A sum of squares for the Hubbard model on a square pyramid

The operator cᵢσ removes an electron of spin σ, with nᵢσ = c†ᵢσcᵢσ and nᵢ = nᵢ↑ + nᵢ↓. Summing over both spins, over all sites and over the bonds 1–2, 1–4, 1–5, 2–3, 2–5, 3–4, 3–5, 4–5, H = −Σ t(c†ᵢσcⱼσ + h.c.) + Σ U nᵢ↑nᵢ↓. There are N particles. Enclose the lowest eigenvalue E₀ for
  t = 2 on 1–4, 2–3 and 1 elsewhere; U = 3; N = 4

Bounds are rounded outwards (lower ones down, upper ones up). Unless stated otherwise, percentages come from the rounded numbers as printed.

The aim is to write the energy as a constant plus squares A†A, whose means cannot be negative. H is unchanged by complex conjugation, ↑ ↔ ↓ and the site permutations (1 2)(3 4) and (1 3)(2 4). Average the ground state over the group that these generate, and write ≃ between operators that then have equal means. Then H ≃ −8c†₁↑c₂↑ − 16c†₁↑c₄↑ − 16c†₁↑c₅↑ + 12n₁↑n₁↓ + 3n₅↑n₅↓. Take
  A₁ = 5c₁↑ − 6c₂↑ + 5c₃↑ − 8c₄↑ + 5c₅↑ + 3n₁↓c₁↑ − 3n₂↓c₂↑ − 5n₃↓c₃↑
    A₁†A₁ = 25n₁↑ + 36n₂↑ + 25n₃↑ + 64n₄↑ + 25n₅↑ + 39n₁↑n₁↓ + 45n₂↑n₂↓ − 25n₃↑n₃↓ − (30c†₁↑c₂↑ − 25c†₁↑c₃↑ + 40c†₁↑c₄↑ − 25c†₁↑c₅↑ + 30c†₂↑c₃↑ − 48c†₂↑c₄↑ + 30c†₂↑c₅↑ + 40c†₃↑c₄↑ − 25c†₃↑c₅↑ + 40c†₄↑c₅↑ + 18n₁↓c†₁↑c₂↑ − 15n₁↓c†₁↑c₃↑ + 24n₁↓c†₁↑c₄↑ − 15n₁↓c†₁↑c₅↑ + 15n₂↓c†₁↑c₂↑ + 15n₂↓c†₂↑c₃↑ − 24n₂↓c†₂↑c₄↑ + 15n₂↓c†₂↑c₅↑ + 25n₃↓c†₁↑c₃↑ − 30n₃↓c†₂↑c₃↑ − 40n₃↓c†₃↑c₄↑ + 25n₃↓c†₃↑c₅↑ + 9n₁↓n₂↓c†₁↑c₂↑ + 15n₁↓n₃↓c†₁↑c₃↑ − 15n₂↓n₃↓c†₂↑c₃↑ + h.c.) ≃ 150n₁↑ + 25n₅↑ − 140c†₁↑c₂↑ + 146c†₁↑c₃↑ − 140c†₁↑c₄↑ − 40c†₁↑c₅↑ + 59n₁↑n₁↓ + 14n₁↑c†₁↓c₂↓ + 28n₁↑c†₁↓c₃↓ − 18n₁↑c†₁↓c₄↓ − 50n₁↑c†₁↓c₅↓ − 18n₁↑n₂↑c†₁↓c₂↓ − 30n₁↑n₃↑c†₁↓c₃↓ + 30n₁↑n₄↑c†₁↓c₄↓
  A₂ = 11c†₁↑ + 2c†₂↑ + 4c†₃↑ + 13c†₄↑ + 9c†₅↑ − 3n₁↓c†₁↑ + 3n₂↓c†₂↑ − 5n₄↓c†₄↑
    A₂†A₂ = 391 − 121n₁↑ − 57n₁↓ − 4n₂↑ + 21n₂↓ − 16n₃↑ − 169n₄↑ − 105n₄↓ − 81n₅↑ + 57n₁↑n₁↓ − 21n₂↑n₂↓ + 105n₄↑n₄↓ − (22c†₁↑c₂↑ + 44c†₁↑c₃↑ + 143c†₁↑c₄↑ + 99c†₁↑c₅↑ + 8c†₂↑c₃↑ + 26c†₂↑c₄↑ + 18c†₂↑c₅↑ + 52c†₃↑c₄↑ + 36c†₃↑c₅↑ + 117c†₄↑c₅↑ − 6n₁↓c†₁↑c₂↑ − 12n₁↓c†₁↑c₃↑ − 39n₁↓c†₁↑c₄↑ − 27n₁↓c†₁↑c₅↑ + 33n₂↓c†₁↑c₂↑ + 12n₂↓c†₂↑c₃↑ + 39n₂↓c†₂↑c₄↑ + 27n₂↓c†₂↑c₅↑ − 55n₄↓c†₁↑c₄↑ − 10n₄↓c†₂↑c₄↑ − 20n₄↓c†₃↑c₄↑ − 45n₄↓c†₄↑c₅↑ − 9n₁↓n₂↓c†₁↑c₂↑ + 15n₁↓n₄↓c†₁↑c₄↑ − 15n₂↓n₄↓c†₂↑c₄↑ + h.c.) ≃ 391 − 451n₁↑ − 81n₅↑ − 148c†₁↑c₂↑ − 140c†₁↑c₃↑ − 302c†₁↑c₄↑ − 540c†₁↑c₅↑ + 141n₁↑n₁↓ − 14n₁↑c†₁↓c₂↓ − 34n₁↑c†₁↓c₃↓ + 164n₁↑c†₁↓c₄↓ + 90n₁↑c†₁↓c₅↓ + 18n₁↑n₂↑c†₁↓c₂↓ + 30n₁↑n₃↑c†₁↓c₃↓ − 30n₁↑n₄↑c†₁↓c₄↓
  A₃ = c†₂↑c₅↑ − 2n₂↑n₂↓
    A₃†A₃ = n₅↑ + 4n₂↑n₂↓ − n₂↑n₅↑ − (2n₂↓c†₂↑c₅↑ + h.c.) ≃ n₅↑ + 4n₁↑n₁↓ − n₁↑n₅↑ − 4n₁↑c†₁↓c₅↓
  A₄ = 5n₄↑ − 6c†₄↑c₁↑ + 6n₄↑n₄↓
    A₄†A₄ = 36n₁↑ + 25n₄↑ − 36n₁↑n₄↑ + 96n₄↑n₄↓ − (30c†₁↑c₄↑ + 36n₄↓c†₁↑c₄↑ + h.c.) ≃ 61n₁↑ − 60c†₁↑c₄↑ + 96n₁↑n₁↓ − 36n₁↑n₄↑ − 72n₁↑c†₁↓c₄↓
  (Σn − 4) ≃ −4 + 8n₁↑ + 2n₅↑, whose mean is 0
Let W = A₁†A₁ + A₂†A₂ + 10A₃†A₃ + 2A₄†A₄ + 22(Σn − 4), and compare it with the energy term by term:
operator | coefficient in W | in 36H
c†₁↑c₂↑ | −140 − 148 = −288 | −288
c†₁↑c₄↑ | −140 − 302 + 2·(−60) = −562 | −576
c†₁↑c₅↑ | −40 − 540 = −580 | −576
n₁↑n₁↓ | 59 + 141 + 10·4 + 2·96 = 432 | 432
n₅↑n₅↓ | 0 | 108
n₁↑ | 150 − 451 + 2·61 + 22·8 = −3 | 0
n₁↑c†₁↓c₂↓ | 14 − 14 = 0 | 0
c†₁↑c₃↑ | 146 − 140 = 6 | 0
n₁↑c†₁↓c₃↓ | 28 − 34 = −6 | 0
n₁↑c†₁↓c₄↓ | −18 + 164 + 2·(−72) = 2 | 0
n₅↑ | 25 − 81 + 10 + 22·2 = −2 | 0
n₁↑c†₁↓c₅↓ | −50 + 90 + 10·(−4) = 0 | 0
n₁↑n₂↑c†₁↓c₂↓ | −18 + 18 = 0 | 0
n₁↑n₃↑c†₁↓c₃↓ | −30 + 30 = 0 | 0
n₁↑n₄↑c†₁↓c₄↓ | 30 − 30 = 0 | 0
n₁↑n₅↑ | 10·(−1) = −10 | 0
n₁↑n₄↑ | 2·(−36) = −72 | 0
1 | 391 + 22·(−4) = 303 | 0
So 36H ≃ W − 303 + 3n₁↑ + 2n₅↑ − 6c†₁↑c₃↑ − 14c†₁↑c₄↑ + 4c†₁↑c₅↑ + 72n₁↑n₄↑ + 10n₁↑n₅↑ + 108n₅↑n₅↓ + 6n₁↑c†₁↓c₃↓ − 2n₁↑c†₁↓c₄↓. As ⟨W⟩ ≥ 0 and products of n's have means in [0, 1] and the other terms in [−½, ½], E₀ ≥ (−303 − 3 − 7 − 2 − 3 − 1)/36 = −319/36 ≥ −8.8612.

For an upper bound, fill the orthogonal orbitals (−1, 1, 1, −1, 0) and (1, 1, 1, 1, 1) with both spins. Then γᵢⱼ = ⟨c†ᵢcⱼ⟩ for one spin is the sum of vᵢvⱼ/|v|² over the orbitals v, so γ₁₁ = γ₂₂ = γ₃₃ = γ₄₄ = γ₁₄ = γ₂₃ = 9/20, γ₅₅ = γ₁₅ = γ₂₅ = γ₃₅ = γ₄₅ = 1/5, γ₁₂ = γ₃₄ = −1/20. By Wick's theorem, ⟨nᵢnⱼ⟩ = γᵢᵢγⱼⱼ − γᵢⱼ², without the last term for opposite spins, so ⟨n₁↑n₁↓⟩ = ⟨n₂↑n₂↓⟩ = ⟨n₃↑n₃↓⟩ = ⟨n₄↑n₄↓⟩ = 81/400, ⟨n₅↑n₅↓⟩ = 1/25. This gives −8·(−1/20) − 16·(9/20) − 16·(1/5) = −10 from the hopping and 12·(81/400) + 3·(1/25) = 51/20 from the interaction. So ⟨H⟩ = −7.45.

Hence −8.8612 ≤ E₀ ≤ −7.45, a gap of 14% of the energy that the trial state gains by hopping (10). Numerically (uncertified) E₀ ≈ −7.9565, so the lower bound has 64% of the slack. Of the unrounded lower bound's slack in the ground state, in shares rounded to add up, the squares in turn hold 12%, 16%, 11%, 8%, and the leftover terms 53%.